9 + 12 + 2 unequal charges on the sphere S² with the long-range repulsion −r

23 classical particles lie on the unit sphere in ℝ³: 9 of kind A with charge q = 1, 12 of kind B with charge q = 3 and 2 of kind C with charge q = 6. A pair at chord distance r has the energy qq′ times −r. Enclose the lowest total energy E₀.

Bounds are rounded outwards (lower ones down, upper ones up). Unless stated otherwise, gaps come from the printed bounds, and shares of the gap are rounded so that they add up.

With t = x·y = 1 − r²/2, two unit charges have f(t) = −(2 − 2t)^(1/2). The zonal polynomials of S² are P₁ = t, P₂ = (3t² − 1)/2, P₃ = (5t³ − 3t)/2, P₄ = (35t⁴ − 30t² + 3)/8, … By the addition theorem, Σ_ij z_i z_j P_k(t_ij) ≥ 0 for any weights z.

First take z = q. Then any h = Σ c_k P_k ≤ f with c₁, c₂, … ≥ 0 gives E₀ ≥ [3249c₀ − 189h(1)]/2, as Σq = 57 and Σq² = 189. That is the Delsarte–Yudin problem for M = 361/21 ≈ 17.19 equal particles. If their low multipoles vanished, a particle's partners would have Σ t^j = M⟨t^j⟩ − 1, with the uniform average ⟨t^j⟩, that is −1, 4.7302, −1, 2.4381, −1, 1.4558, … The best h of degree m touches f at the nodes t of their Gauss or Radau rule, with weights w, and proves 94.5 Σ w f. The table uses the unrounded t and w.
m | t (w) | f(t) | lower bound
1 | −0.062 (16.19) | −1.457 | −2229.6
2 | −1 (3.99), 0.246 (12.2) | −2.000, −1.228 | −2170.7
3 | −0.613 (7.88), 0.461 (8.31) | −1.796, −1.038 | −2152.87
4 | −1 (1.7), −0.364 (7.95), 0.549 (6.54) | −2.000, −1.652, −0.9492 | −2148.83
5 | −0.813 (3.98), −0.151 (6.76), 0.598 (5.45) | −1.904, −1.517, −0.8971 | −2147.58
6 | −1 (0.58), −0.731 (4.02), −0.105 (6.31), 0.604 (5.27) | −2.000, −1.861, −1.487, −0.8896 | −2147.48

A single h touches f at the same t for all pairs, whatever their charges. Instead give pairs of the kinds a and b their own h_ab = c_ab + Σ G_k[a, b] P_k ≤ f. If the matrices G_k are positive semidefinite, each multipole term T_k = ½ Σ_ij q_i q_j G_k[a_i, a_j] P_k(t_ij) is nonnegative, and E is a constant plus Σ_pairs qq′(f − h_ab) + Σ T_k. A certificate of degree 3, checked in interval arithmetic, is
h_AA = −1.348 + 0.7793 P₁ + 0.1543 P₂ + 0.0562 P₃
h_AB = −1.34786 + 0.7731 P₁ + 0.1482 P₂ + 0.0469 P₃
h_AC = −1.34957 + 0.7622 P₁ + 0.1365 P₂ + 0.0349 P₃
h_BB = −1.34853 + 0.7672 P₁ + 0.1426 P₂ + 0.0395 P₃
h_BC = −1.35111 + 0.7563 P₁ + 0.1312 P₂ + 0.0294 P₃
h_CC = −1.35473 + 0.7456 P₁ + 0.1208 P₂ + 0.022 P₃
The G_k pass an exact positivity test, with determinants 3.4×10⁻⁹, 4.3×10⁻¹⁰, 2.4×10⁻⁹. The constant is qq′c_ab for each pair, less ½q² Σ_k G_k[a, a] for each particle:
E₀ ≥ 36 × (−1.348) + 324 × (−1.34786) + 108 × (−1.34957) + 594 × (−1.34853) + 432 × (−1.35111) + 36 × (−1.35473) − 4.5 × 0.9898 − 54 × 0.9493 − 36 × 0.8884 = −2152.16352.

Semidefinite programs give the best certificates. The middle columns are the dual optimum's nearest shell with at least 0.05 partners, as t (partners), and are uncertified.
degree | A around A | A around B | A around C | B around B | B around C | C around C | lower bound | seconds
1 | 0.026 (8) | −0.01 (9) | −0.073 (9) | −0.048 (11) | −0.113 (12) | −0.183 (1) | −2229.1 | 0.1
2 | 0.367 (6.14) | 0.316 (7.21) | 0.225 (5.24) | 0.264 (8.1) | 0.168 (9.23) | 0.064 (1) | −2170.2 | 0.2
3 | 0.613 (5.01) | 0.549 (4.98) | 0.418 (2.27) | 0.483 (5.31) | 0.349 (7.16) | 0.216 (0.68) | −2152.12 | 0.2
5 | 0.805 (4.69) | 0.716 (2.26) | 0.478 (2.63) | 0.625 (3.88) | 0.411 (5.34) | 0.244 (0.91) | −2146.410 | 0.4
8 | 0.879 (3.16) | 0.75 (2) | −0.091 (2.78) | 0.629 (3.52) | 0.463 (5.01) | 0.305 (1) | −2145.787 | 0.6
13 | 0.884 (3.64) | 0.765 (1.21) | −0.177 (0.83) | 0.644 (3.56) | 0.459 (5.13) | 0.3 (1) | −2145.7280 | 1.0
22 | 0.885 (3.6) | 0.765 (1.21) | −0.181 (0.64) | 0.644 (3.56) | 0.459 (5.13) | 0.3 (1) | −2145.7275 | 2.3

The best of 800 numerical descents (point group C1) has its nearest pairs in these ranges (up to four in a row).
pairs | t (partners) | energy of all such pairs
A around A | 0.92 to 0.77 (2.89), 0.65 to 0.61 (1.33), 0.51 (0.22), 0.43 (0.22) | −35.3433
A around B | 0.8 to 0.74 (1.5), 0.67 to 0.54 (0.58), 0.48 to 0.44 (0.75), 0.38 to 0.15 (1.42) | −431.8143
A around C | −0.02 (1), −0.11 to −0.2 (3), −0.46 to −0.47 (1), −0.54 to −0.55 (1) | −181.9846
B around B | 0.67 to 0.62 (3.17), 0.31 to 0.27 (0.33), 0.12 (0.17), 0.05 to −0.2 (3.5) | −831.9402
B around C | 0.48 to 0.45 (5), −0.22 to −0.26 (2), −0.33 to −0.34 (2), −0.71 to −0.72 (1.5) | −621.8414
C around C | 0.29 (1) | −42.7517
So −2145.7275 ≤ E₀ ≤ −2145.6755. Relative to the correlation energy (the 105.7 saved over random positions), the gap is 1.7% with a single h of degree 6, and with matrices 79% at degree 1, 23% at 2, 6.1% at 3, 0.69% at 5, 0.11% at 8, 0.050% at 13 and 0.049% at 22.

From unrounded values, the last gap comes from f − h on AB pairs (18%), f − h on AA pairs (15%), T₄ (11%), f − h on BB pairs (10%) and other terms, each no larger (46% in all). In the degree-22 certificate, the top eigenvectors of G₁, G₂, …, times the charges, weight a C 5.85, 5.07, 3.69, 1.91, 0.12 times as much as an A, against the charge ratio 6.